Which solvable potential comes closest to a Coulomb potential with delayed screening?

In the continuum in three dimensions, H = −½∇² + V(r) in atomic units, with V(r) = −(1/r + 0.4)e^(−0.4r). With n radial nodes, bound the levels (n = 0, ℓ = 0), (n = 0, ℓ = 1) and (n = 1, ℓ = 0) by pointwise comparison with solvable potentials. Errors, in brackets, are relative to the binding energy.

Bounds are rounded outwards (lower ones down, upper ones up). Errors and the gap come from the printed numbers.

Let U be V plus the centrifugal term. If U − W ≥ c everywhere, min–max puts each level above c plus W's level, and U − W ≤ c puts it below. Each c is proved in interval arithmetic, for rounded parameters. Only some of the forms tried are listed. On each side the last is the best, leaving aside any that barely improves on a simpler one. Errors are measured from the middle of the node count's interval.

For n = 0, ℓ = 0, U = −(1/r + 0.4)e^(−0.4r), and a validated node count gives −0.42685 < E < −0.42684.
- The Coulomb form, W = ½[s(s − 1)/r² − b/r], has the level ½[−b²/(2n + 2s)²]. With s = 1 and b = 2: W = −1/r and U − W ≥ 0, tightest at r = 0 and ∞. Adding ½[−(2/2)²] ≈ −0.5000 gives E ≥ −0.500 (17%).
- Kratzer, with s = 0.97 and b = 1.91: W = −0.01455/r² − 0.955/r and U − W ≥ 0, tightest at r ≈ 0.49 and ∞. Adding ½[−(1.91/1.94)²] ≈ −0.4847 gives E ≥ −0.485 (14%).
- The Eckart form, W = ½[s(s − 1)α²/sinh²(αr) − bα coth(αr)], has the level ½[−b²/(2n + 2s)² − α²(n + s)²] if b > 2α(n + s)². With α = 0.11, s = 1 and b = 2.09: W = −0.11495 coth(0.11r) and U − W ≥ 0.1105, tightest at r ≈ 0.93. Adding ½[−(2.09/2)² − 0.11²] ≈ −0.5521 gives E ≥ −0.442 (3.6%).
- Coulomb, with s = 1 and b = 2: W = −1/r and U − W ≤ 0.1194, tightest at r ≈ 4.5. Adding ½[−(2/2)²] ≈ −0.5000 gives E ≤ −0.380 (11%).
- Kratzer, with s = 1.03 and b = 2.16: W = 0.01545/r² − 1.08/r and U − W ≤ 0.1383, tightest at r ≈ 3.6. Adding ½[−(2.16/2.06)²] ≈ −0.5497 gives E ≤ −0.411 (3.7%).
- The trigonometric Rosen–Morse form, W = ½[s(s − 1)α²/sin²(αr) − bα cot(αr)], has the level ½[−b²/(2n + 2s)² + α²(n + s)²] inside a wall at π/α. With α = 0.26, s = 1.01 and b = 2.06: W = 0.00034138/sin²(0.26r) − 0.2678 cot(0.26r) and U − W ≤ 0.06376, tightest at r ≈ 1.4. Adding ½[0.2626² − (2.06/2.02)²] ≈ −0.48552 gives E ≤ −0.4217 (1.2%).
The gap is 4.8%. This is how far the two best curves lie from U:
r | 0.27 | 0.64 | 1.3 | 2.2 | 3.6
probability inside r | 2% | 15% | 51% | 84% | 98%
Eckart, below | 0.0774 | 0.0058 | 0.0037 | 0.0193 | 0.0342
trigonometric Rosen–Morse, above | 0.0082 | 0.0010 | 0.0001 | 0.0034 | 0.0276

For n = 0, ℓ = 1, U = −(1/r + 0.4)e^(−0.4r) + 1/r², and a validated node count gives −0.01541 < E < −0.01540.
- Eckart, with α = 0.21, s = 2 and b = 2.49: W = 0.0441/sinh²(0.21r) − 0.26145 coth(0.21r) and U − W ≥ 0.26122, tightest at r ≈ 3.0 and ∞. Adding ½[−(2.49/4)² − 0.42²] ≈ −0.28195 gives E ≥ −0.0208 (35%).
- Kratzer, with s = 2.01 and b = 2.13: W = 1.01505/r² − 1.065/r and U − W ≤ 0.13419, tightest at r ≈ 3.8. Adding ½[−(2.13/4.02)²] ≈ −0.14037 gives E ≤ −0.0061 (60%).
- Eckart, with α = 0.2, s = 2.14 and b = 2.78: W = 0.048792/sinh²(0.2r) − 0.278 coth(0.2r) and U − W ≤ 0.28853, tightest at r ≈ 5.4. Adding ½[−(2.78/4.28)² − 0.428²] ≈ −0.30254 gives E ≤ −0.0140 (9.1%).

For n = 1, ℓ = 0, U = −(1/r + 0.4)e^(−0.4r), and a validated node count gives −0.01859 < E < −0.01858.
- Eckart, with α = 0.18, s = 1 and b = 2.39: W = −0.2151 coth(0.18r) and U − W ≥ 0.2151, tightest at r ≈ 2.8 and ∞. Adding ½[−(2.39/4)² − 0.36²] ≈ −0.243303 gives E ≥ −0.0283 (52%).
- Eckart, with α = 0.17, s = 1.05 and b = 2.26: W = 0.000758625/sinh²(0.17r) − 0.1921 coth(0.17r) and U − W ≤ 0.19794, tightest at r ≈ 6.9. Adding ½[−(2.26/4.1)² − 0.3485²] ≈ −0.21265 gives E ≤ −0.0147 (21%).

By these comparisons, the step from (n = 1, ℓ = 0) up to (n = 0, ℓ = 1) is between −0.007 and 0.015, which leaves their order open.